A two-dimensional donor in a lens-shaped cavity and an electric field

Hard parabolas keep an electron to r + z < 4 and r − z < 12, with H = −½∇² − 1/r + 0.05z, in effective atomic units. Enclose E, the lowest level that is odd in y, in the continuum (y, z) plane.

Bounds are rounded outwards (lower ones down, upper ones up), as are the least and greatest ratios before they are added. Gaps come from the printed numbers.

The cavity runs from z = −6 to 2, so the free atom gives E ≥ −2/9 − 0.3.

With ξ = r + z, η = r − z and ψ = y f(ξ)g(η), r(H − ε)ψ/ψ = α(ξ) + β(η) − 1, where
  αf = −ξf″ − 1.5f′ + (0.0125ξ² − ½εξ)f,
  βg = −ηg″ − 1.5g′ + (−0.0125η² − ½εη)g.
For positive f and g that vanish at the wall, min α + min β ≥ 1 proves E ≥ ε, and max α + max β ≤ 1 proves E ≤ ε, since (H − ε)ψ/ψ then has one sign (Barta). Put ξ = 4t in f and η = 12t in g, with derivatives in t from now on. When a quotient's numerator and denominator are expanded in t^j(1 − t)^(n − j), it is a weighted mean of the ratios of their coefficients.

At ε = −0.21:
  αf = −0.25t f″ − 0.375f′ + (0.42t + 0.2t²)f, and a finite α needs f″(1) = −(3/2)f′(1),
  f = (1 − t)(10 − 10t + 5t² − t³) = 10 − 20t + 15t² − 6t³ + t⁴,
  α = (7.5 − 7.05t + 2.3t² + 0.1t³ + 0.58t⁴ − 0.2t⁵)/(10 − 10t + 5t² − t³),
  with ratios 7.5/10 ≈ 0.7500, 30.45/40 ≈ 0.7613, 49.1/65 ≈ 0.7554, 39.7/54 ≈ 0.7352, 16.98/23 ≈ 0.7383, 3.23/4 ≈ 0.8075.
  βg = −(1/12)t g″ − 0.125g′ + (1.26t − 1.8t²)g, and a finite β needs g″(1) = −(3/2)g′(1),
  g = (1 − t)(7 − 8t + 10t² − 5t³) = 7 − 15t + 18t² − 15t³ + 5t⁴,
  β = (1.875 + 3.195t − 15.18t² + 27t³ − 24.3t⁴ + 9t⁵)/(7 − 8t + 10t² − 5t³),
  with ratios 1.875/7 ≈ 0.2679, 12.57/27 ≈ 0.4656, 16.35/48 ≈ 0.3406, 19.38/47 ≈ 0.4123, 6.315/23 ≈ 0.2746, 1.59/4 ≈ 0.3975.
Since 0.735 + 0.267 > 1, E ≥ −0.21.

At ε = −0.11:
  αf = −0.25t f″ − 0.375f′ + (0.22t + 0.2t²)f,
  f = (1 − t)(9 − 7t + 2t²) = 9 − 16t + 9t² − 2t³,
  α = (6 − 3.27t + 0.26t² − 0.96t³ + 0.4t⁴)/(9 − 7t + 2t²),
  with ratios 6/9 ≈ 0.6667, 20.73/29 ≈ 0.7148, 26.45/35 ≈ 0.7557, 13.75/19 ≈ 0.7237, 2.43/4 ≈ 0.6075.
  βg = −(1/12)t g″ − 0.125g′ + (0.66t − 1.8t²)g,
  g = (1 − t)(4 − 2t + 7t² − 5t³) = 4 − 6t + 9t² − 12t³ + 5t⁴,
  β = (0.75 − 0.36t − 1.02t² + 8.22t³ − 15.9t⁴ + 9t⁵)/(4 − 2t + 7t² − 5t³),
  with ratios 0.75/4 ≈ 0.1875, 3.39/18 ≈ 0.1883, 5.04/39 ≈ 0.1292, 10.5/44 ≈ 0.2386, −0.21/23 ≈ −0.0091, 0.69/4 ≈ 0.1725.
Since 0.756 + 0.239 < 1, E ≤ −0.11.

Polynomials fitted to flatten α and β do better, and are checked exactly. Numerical solutions guide the fits and each ε. The ranges are taken at ε ≈ E, and gaps are relative to the free level's binding 2/9. Degree 2 gave no enclosure.
degree | range of α | range of β | lower | upper | relative gap | seconds
3 | 0.11 | 0.69 | −0.47 | −0.08 | 1.8 | 0.2
4 | 0.010 | 0.069 | −0.190 | −0.147 | 0.19 | 0.1
6 | 6.8e-5 | 0.0091 | −0.1659 | −0.1620 | 0.018 | 0.07
8 | 1.1e-7 | 6.8e-5 | −0.163837 | −0.163807 | 1.4e-4 | 0.09
11 | 2.9e-11 | 3.2e-7 | −0.16382218 | −0.16382203 | 6.8e-7 | 0.1
α and β approach the separation constants 0.7286 and 0.2714 (uncertified).

Varying the limit on r + z:
limit on r + z | lower | upper
2.8 | −0.07320 | −0.07319
3.6 | −0.14077 | −0.14076
4 | −0.16383 | −0.16382
5.6 | −0.21525 | −0.21524